N-representability conditions along a potential curve: starting from two C–H σ bonds of the molecule C=C=CCC with its C4–H10 bond stretched to 1.30 Å

We compare three geometries.
A. The molecule C₅H₈ (SMILES C=C=CCC, with its heavy atoms numbered from the left), with its C4–H10 bond stretched from 1.09 to 1.30 Å. Bond lengths in Å: C4–H9 1.09.
B. The molecule C₅H₈, with its C4–H10 bond stretched from 1.09 to 1.85 Å. Bond lengths in Å: C4–H9 1.09.
C. The molecule C₅H₈, with its C4–H10 bond stretched from 1.09 to 2.70 Å. Bond lengths in Å: C4–H9 1.09.

We keep 4 electrons in 4 atom-centred combinations of RHF/6-31G* orbitals, and freeze the other 34. They are 1 = sp(C4→H9), 2 = s(H9), 3 = sp(C4→H10), 4 = s(H10). At C, 3 = p(C4→H10).

H = Σ h_pq E_pq + ½ Σ (pq|rs)(E_pq E_rs − δ_qr E_ps), where E_pq = a_p†a_q + b_p†b_q, and a and b annihilate up and down electrons. Our bounds are for this finite model, defined by these rounded integrals, with h_pq = h_qp, (pq|rs) = (qp|rs) = (rs|pq) and all others zero. Repulsion integrals under 2 were replaced by their mean field. All energies are in millihartree. H leaves out the nuclear repulsion and the frozen electrons' energy, which change with the geometry, so only the gaps can be compared between geometries. Each integral is given at A/B/C.
h11 = −1868/−1761/−1645, h22 = −1473/−1418/−1350, h33 = −1829/−1615/−1408, h44 = −1438/−1252/−1034, h12 = −421/−432/−438, h13 = −135/−102/−67, h14 = −39/−10/7, h23 = −33/7/34, h24 = −27/−14/−4, h34 = −285/−112/−33
(11|11) = 809/820/824, (11|22) = 498/501/502, (11|33) = 638/604/579, (11|44) = 341/271/204, (22|22) = 812/814/814, (22|33) = 373/363/355, (22|44) = 246/209/167, (33|33) = 754/652/574, (33|44) = 438/330/232, (44|44) = 753/644/560
(12|12) = 15/15/15, (13|13) = 64/61/60, (14|14) = 4/2/0, (23|23) = 6/6/6, (34|34) = 12/9/6
(11|12) = 4/7/8, (11|13) = 24/10/0, (11|14) = 14/4/0, (11|23) = 4/0/−2, (11|24) = −4/−4/−3, (11|34) = −26/−29/−31, (22|12) = 26/25/25, (22|13) = 17/2/−7, (22|14) = 10/4/0, (22|23) = −22/−27/−25, (22|24) = −7/−10/−10, (22|34) = −8/−9/−11, (33|12) = −20/−14/−11, (33|13) = 30/25/15, (33|14) = 5/0/−2, (33|23) = 18/14/10, (33|24) = −3/0/0, (33|34) = −6/−16/−20, (44|12) = −5/−2/0, (44|13) = 24/20/12, (44|14) = −11/−4/0, (44|23) = 12/10/6, (44|24) = −3/0/2, (44|34) = 12/−4/−8
(12|13) = 5/2/0, (12|23) = −3/−4/−3, (13|14) = −6/−7/−6, (13|23) = −4/0/2, (13|34) = 5/4/3

We want one set of conditions that bounds the energy E of the lowest singlet well at all three geometries. Which are needed where? The variational 2-RDM (two-electron reduced density matrix) lower bound, or bootstrap, is a semidefinite program. Its unknowns are the one- and two-body moments (expectation values), and it minimizes ⟨H⟩ under conditions that the true state meets. The moments that it finds, the minimizer, need not be those of any state. They can be taken real, and averaged over spin rotations. We start with the sum rules ⟨N⟩ = 4, ⟨E_pq N⟩ = 4⟨E_pq⟩ and ⟨S²⟩ = 0, and with ⟨O†O⟩ ≥ 0 for every O that removes two electrons (the P condition), adds two (Q) or moves one (G). At each step we try further conditions, going on to larger ones, up to a limit, if none gains much. We shortlist them by their results, and from that list keep the cheapest that lowers the largest gap at least half as much as the best.

For orbital 1, say, α1 = a1†a1, β1 = b1†b1, α1′ = 1 − α1, n1 = E11, q1 = n1 − 1, and S1 is its spin. Numbers are computed in floating point unless they are called proved. Proved bounds are rounded outwards. Unproved energies and gains can be off by 1 in their last digit, as we round them so that they add up. Working uses the printed numbers, an expectation value given without working uses the unrounded moments, and a 0 may be a small number rounded.

The upper bounds come from trial states. Their main configurations are given as the number of electrons in each orbital, with their weights rounded down.
At A, the lowest singlet eigenvector is at −5297.592, with 1111 36.2%, 2011 15.8%, 1120 12.1%, 1102 9.9%, 0211 9.8%, 2002 5.1%.
At B, the lowest singlet eigenvector is at −4703.248, with 1111 41.5%, 2011 17.9%, 0211 11.4%, 1102 10.3%, 1120 6.2%, 2002 5.6%.
At C, the lowest singlet eigenvector is at −4222.603, with 1111 46.6%, 2011 19.5%, 0211 13.3%, 1102 8.8%, 2002 5.0%, 1120 2.4%.

Step 1. P, Q and G leave gaps of 1.062, 1.493 and 1.980.

We look at A. We show a few of the moments, rounded, in units of 10⁻⁵. We mostly pick ones that differ a lot from the trial state's, or that a test below depends on.
moment | meaning | trial state | minimizer
S1·S3 | spin correlation of sp(C4→H9) and sp(C4→H10) | 1122 | 1453
S1·S4 | spin correlation of sp(C4→H9) and s(H10) | −1179 | −1457
S2·S4 | spin correlation of s(H9) and s(H10) | 1119 | 1454
S3·S4 | spin correlation of sp(C4→H10) and s(H10) | −46442 | −46685
E31² | a pair from sp(C4→H9) to sp(C4→H10) | −690 | −1177
E21E31 | electrons from sp(C4→H9) to s(H9) and from sp(C4→H9) to sp(C4→H10) | 513 | 10
E31E42 | electrons from sp(C4→H9) to sp(C4→H10) and from s(H9) to s(H10) | 940 | 1664
Against the trial state, the minimizer changes the terms of H that move no electrons by −2.03. Among the others, it saves most on moving a pair from sp(C4→H9) to sp(C4→H10) (−0.31).

To find the numbered tests, we scan thousands of simple inequalities at the minimizer, and pick a few that it breaks, favouring short ones with a large estimated gain.

Erdahl's T2 condition is ⟨O†O + OO†⟩ ≥ 0 for any sum O of products of a creator followed by two annihilators. The three-body terms cancel.
(1) This tests the amplitude for moving two electrons from sp(C4→H9) and s(H9) to sp(C4→H10) and s(H10) with the T2 operators u = b3†a3a4, v = b3†a1a2 and w = b2†a2a4, writing (u,v) for ⟨u†v + vu†⟩.
(u,u) = ⟨α3β3′α4 + α3′β3α4′⟩ = ⟨β3 − α3β3 + α3α4 − β3α4⟩ = 51692 − 20567 + 4 − 31127 = 2
(v,v) = ⟨α1α2β3′ + α1′α2′β3⟩ = ⟨β3 + α1α2 − α1β3 − α2β3⟩ = 51692 + 1 − 27229 − 24461 = 3
(w,w) = ⟨α2β2′α4 + α2′β2α4′⟩ = ⟨β2 − α2β2 + α2α4 − β2α4⟩ = 45155 − 15872 + 21663 − 20694 = 30252
(u,v) = ⟨a3†a4†a2a1⟩ = −2
(u,w) = ⟨−a2†b3†b2a3⟩ = −970
(v,w) = ⟨a4†b3†b2a1⟩ = 836
For O = 20u − 11v + w, (O,O) = 400(2) + 121(3) + 30252 − 440(−2) + 40(−970) − 22(836) = −24897, which is impossible. The trial state gives 12317. Mixing in 24897/37214 ≈ 67% of the trial state would repair it, so alone it can close at most that much of the gap.

We look at B. The unit is now 10⁻⁴.
moment | meaning | trial state | minimizer
S1·S3 | spin correlation of sp(C4→H9) and sp(C4→H10) | 145 | 237
S2·S3 | spin correlation of s(H9) and sp(C4→H10) | −153 | −236
S2·S4 | spin correlation of s(H9) and s(H10) | 137 | 228
S3·S4 | spin correlation of sp(C4→H10) and s(H10) | −5322 | −5344
E31E41 | electrons from sp(C4→H9) to sp(C4→H10) and from sp(C4→H9) to s(H10) | 59 | 245
Against the trial state, the minimizer changes the terms of H that move no electrons by −3.15. Among the others, it saves most on moving two electrons from sp(C4→H9) to sp(C4→H10) and s(H10) (−0.26), then a pair from sp(C4→H9) to sp(C4→H10) (−0.15).

(2) This tests the spins and occupations of s(H9), sp(C4→H10) and s(H10) with the T2 operators u = b3†a3a4, v = b2†a1a2 and w = b2†a2a4.
(u,u) = ⟨α3β3′α4 + α3′β3α4′⟩ = ⟨β3 − α3β3 + α3α4 − β3α4⟩ = 4611 − 1049 + 2 − 3564 = 0
(v,v) = ⟨α1α2β2′ + α1′α2′β2⟩ = ⟨β2 + α1α2 − α1β2 − α2β2⟩ = 4481 + 5 − 2926 − 1555 = 5
(w,w) = ⟨α2β2′α4 + α2′β2α4′⟩ = ⟨β2 − α2β2 + α2α4 − β2α4⟩ = 4481 − 1555 + 2423 − 2271 = 3078
(u,v) = 0
(u,w) = ⟨−a2†b3†b2a3⟩ = −158
(v,w) = ⟨−a4†a1α2 + a4†a1β2⟩ = −86 + 3 = −83
For O = 20u + 6v + w, (O,O) = 400(0) + 36(5) + 3078 + 240(0) + 40(−158) + 12(−83) = −4058, which is impossible. The trial state gives 304.

We look at C. The unit is now 10⁻⁵.
moment | meaning | trial state | minimizer
S1·S3 | spin correlation of sp(C4→H9) and p(C4→H10) | 1867 | 3042
S2·S4 | spin correlation of s(H9) and s(H10) | 1637 | 2788
S3·S4 | spin correlation of p(C4→H10) and s(H10) | −59585 | −59786
E31² | a pair from sp(C4→H9) to p(C4→H10) | −602 | −1020
E31E41 | electrons from sp(C4→H9) to p(C4→H10) and from sp(C4→H9) to s(H10) | 816 | 3219
Against the trial state, the minimizer changes the terms of H that move no electrons by −3.75. Among the others, it saves most on moving two electrons from sp(C4→H9) to p(C4→H10) and s(H10) (−0.29), then a pair from sp(C4→H9) to p(C4→H10) (−0.25).

(3) This tests the spins and occupations of sp(C4→H9), p(C4→H10) and s(H10) with the T2 operators u = b3†a3a4, v = b4†a1a2 and w = b1†a1a4.
(u,u) = ⟨α3β3′α4 + α3′β3α4′⟩ = ⟨β3 − α3β3 + α3α4 − β3α4⟩ = 44043 − 4185 + 23 − 39880 = 1
(v,v) = ⟨α1α2β4′ + α1′α2′β4⟩ = ⟨β4 + α1α2 − α1β4 − α2β4⟩ = 55763 + 216 − 32265 − 23720 = −6, which is already impossible
(w,w) = ⟨α1β1′α4 + α1′β1α4′⟩ = ⟨β1 − α1β1 + α1α4 − β1α4⟩ = 54983 − 25695 + 30161 − 32265 = 27184
(u,v) = 0
(u,w) = ⟨−a1†b3†b1a3⟩ = 2028
(v,w) = ⟨−a4†b4†b1a2⟩ = 862
For O = 15u + 5v − w, (O,O) = 225(1) + 25(−6) + 27184 + 150(0) − 30(2028) − 10(862) = −42201, which is impossible. The trial state gives 7674.

T1 is like T2, but for products of three annihilators. Braces limit O to some orbitals. Three sets in braces give the orbitals for each of O's three factors. Doublet or quartet limits O to that spin.
A condition's cost is its number of Lagrange multipliers: one for an equation or inequality, and r(r + 1)/2 for each spin block with r rows, which makes 424 for P, Q and G. Its gain is the rise in the bound when we add it and solve again.
To search for good orbitals for a type of condition, we estimate the gains of many choices at one geometry, solve with up to three of the most promising, and list the best at that geometry. Other candidates may just take the orbitals of a numbered test. In all we solve with 13 conditions, and list 8.
condition | cost | gain at A | gain at B | gain at C | largest gap
(1) alone | 1 | 0.355 | 0.209 | 0.030 | 1.950
(2) alone | 1 | 0.059 | 0.530 | 0.691 | 1.289
quartet T2 on {3,4} | 3 | 0.002 | 0.008 | 0.000 | 1.980
(3) with any coefficients | 6 | 0.245 | 0.415 | 0.638 | 1.342
T2 on {2,3}†{3}{4} | 13 | 0.090 | 0.053 | 0.093 | 1.887
T1 on {1}{2,3}{1,2,3} | 22 | 0.270 | 0.490 | 1.031 | 1.003
(1) for every choice of orbitals | 24 | 0.355 | 0.209 | 0.030 | 1.950
(2) for every choice of orbitals | 24 | 0.097 | 0.530 | 0.691 | 1.289
We keep (2) alone, and the gaps become 1.003, 0.963 and 1.289.

Step 2. The largest gap is at C.
moment | meaning | trial state | minimizer
S1·S2 | spin correlation of sp(C4→H9) and s(H9) | −43376 | −43477
S2·S3 | spin correlation of s(H9) and p(C4→H10) | −1986 | −3306
S2·S4 | spin correlation of s(H9) and s(H10) | 1637 | 2885
E43 | an electron from p(C4→H10) to s(H10) | 75668 | 75713
E31² | a pair from sp(C4→H9) to p(C4→H10) | −602 | −1343

(4) This tests the amplitude for moving an electron from sp(C4→H9) to s(H10) with the T2 operators u = b3†a3a4, v = b2†a1a2 and w = b2†a2a4.
(u,u) = ⟨α3β3′α4 + α3′β3α4′⟩ = ⟨β3 − α3β3 + α3α4 − β3α4⟩ = 155
(v,v) = ⟨α1α2β2′ + α1′α2′β2⟩ = ⟨β2 + α1α2 − α1β2 − α2β2⟩ = 280
(w,w) = ⟨α2β2′α4 + α2′β2α4′⟩ = ⟨β2 − α2β2 + α2α4 − β2α4⟩ = 31188
(u,v) = 0
(u,w) = ⟨−a2†b3†b2a3⟩ = −2204
(v,w) = ⟨−a4†a1α2 + a4†a1β2⟩ = −1272
For O = 15u + 5v + w, (O,O) = 225(155) + 25(280) + 31188 + 150(0) + 30(−2204) + 10(−1272) = −5777, which is impossible. The trial state gives 1355.

We solve with 8 conditions, and list 4.
condition | cost | gain at A | gain at B | gain at C | largest gap
quartet T2 on {1,2} | 3 | 0.000 | 0.000 | 0.000 | 1.289
(4) with any coefficients | 6 | 0.175 | 0.008 | 0.204 | 1.085
T1 on {4}{1,3}{1,3,4} | 22 | 0.169 | 0.142 | 0.283 | 1.006
(4) for every choice of orbitals | 24 | 0.000 | 0.000 | 0.197 | 1.092
We keep (4) with any coefficients, and the gaps become 0.828, 0.955 and 1.085.

Step 3. The largest gap is at C. The unit is now 10⁻⁴.
moment | meaning | trial state | minimizer
q1q4 | excess electrons in sp(C4→H9) times excess electrons in s(H10) | 303 | 341
S1·S4 | spin correlation of sp(C4→H9) and s(H10) | −209 | −266
S2·S3 | spin correlation of s(H9) and p(C4→H10) | −199 | −258
S2·S4 | spin correlation of s(H9) and s(H10) | 164 | 219
E31² | a pair from sp(C4→H9) to p(C4→H10) | −60 | −143

(5) This tests the amplitude for moving two electrons from sp(C4→H9) and s(H9) to p(C4→H10) and s(H10) with the T2 operators u = b4†a1a2, v = b1†a3a4 and w = b2†a2a3.
(u,u) = ⟨α1α2β4′ + α1′α2′β4⟩ = ⟨β4 + α1α2 − α1β4 − α2β4⟩ = 3
(v,v) = ⟨β1′α3α4 + β1α3′α4′⟩ = ⟨β1 − β1α3 − β1α4 + α3α4⟩ = 16
(w,w) = ⟨α2β2′α3 + α2′β2α3′⟩ = ⟨β2 − α2β2 + α2α3 − β2α3⟩ = 2748
(u,v) = 0
(u,w) = ⟨a3†b4†b2a1⟩ = 122
(v,w) = ⟨a4†b2†b1a2⟩ = −121
For O = 20u − 7v − w, (O,O) = 400(3) + 49(16) + 2748 − 280(0) − 40(122) + 14(−121) = −1842, which is impossible. The trial state gives 916.

T2′ extends T2 by letting each of its two squares add its own single annihilators, on any of the same orbitals, to O. We can ask that a few orbitals have a positive reduced density matrix, with only the electron numbers and spins that the other orbitals can complete. Its higher moments are new unknowns, shared with any other condition on those orbitals.
We solve with 19 conditions, and list 10.
condition | cost | gain at A | gain at B | gain at C | largest gap
quartet T2 on {1,2} | 3 | 0.000 | 0.000 | 0.000 | 1.085
(5) with any coefficients | 6 | 0.001 | 0.032 | 0.066 | 1.019
T1 on {1}{1,4}{2,3} | 24 | 0.222 | 0.154 | 0.020 | 1.065
(5) for every choice of orbitals | 24 | 0.033 | 0.041 | 0.065 | 1.020
T1 on {1,3,4} | 37 | 0.094 | 0.204 | 0.258 | 0.827
T2 on {2,4}†{1,2}{2,3} | 126 | 0.161 | 0.146 | 0.207 | 0.878
all of T1 | 220 | 0.788 | 0.889 | 0.992 | 0.093
density matrices of {1,2,3}, {1,3,4} and {2,3,4} | 234 | 0.825 | 0.955 | 1.085 | 0.003
quartet T2 | 300 | 0.788 | 0.889 | 0.992 | 0.093
T2′ on {1,4}†{3,4}{2,3,4} | 321 | 0.215 | 0.293 | 0.264 | 0.821
We keep all of T1, and the gaps become 0.040, 0.066 and 0.093.

The non-parallelity error, the largest gap less the smallest, has gone from 0.918 to 0.053. For comparison, P, Q and G would leave 0.000, 0.000 and 0.000 with all of T2′ at a cost of 2928.

For the conditions that we kept, the Lagrange multipliers write H as a constant plus terms with nonnegative expectation values (a sum-of-squares certificate, too long to print). Rounding them and the trial states, checking in exact arithmetic and rounding the result outwards proves −5297.633 ≤ E(A) ≤ −5297.592, −4703.315 ≤ E(B) ≤ −4703.248 and −4222.697 ≤ E(C) ≤ −4222.603.
Evaluating the certificate in the trial state shows where the remaining gap at C is, rounded so as to add up: 0.008 in P, 0.039 in Q, 0.034 in G and 0.012 in all of T1. The other conditions have under 0.001 each.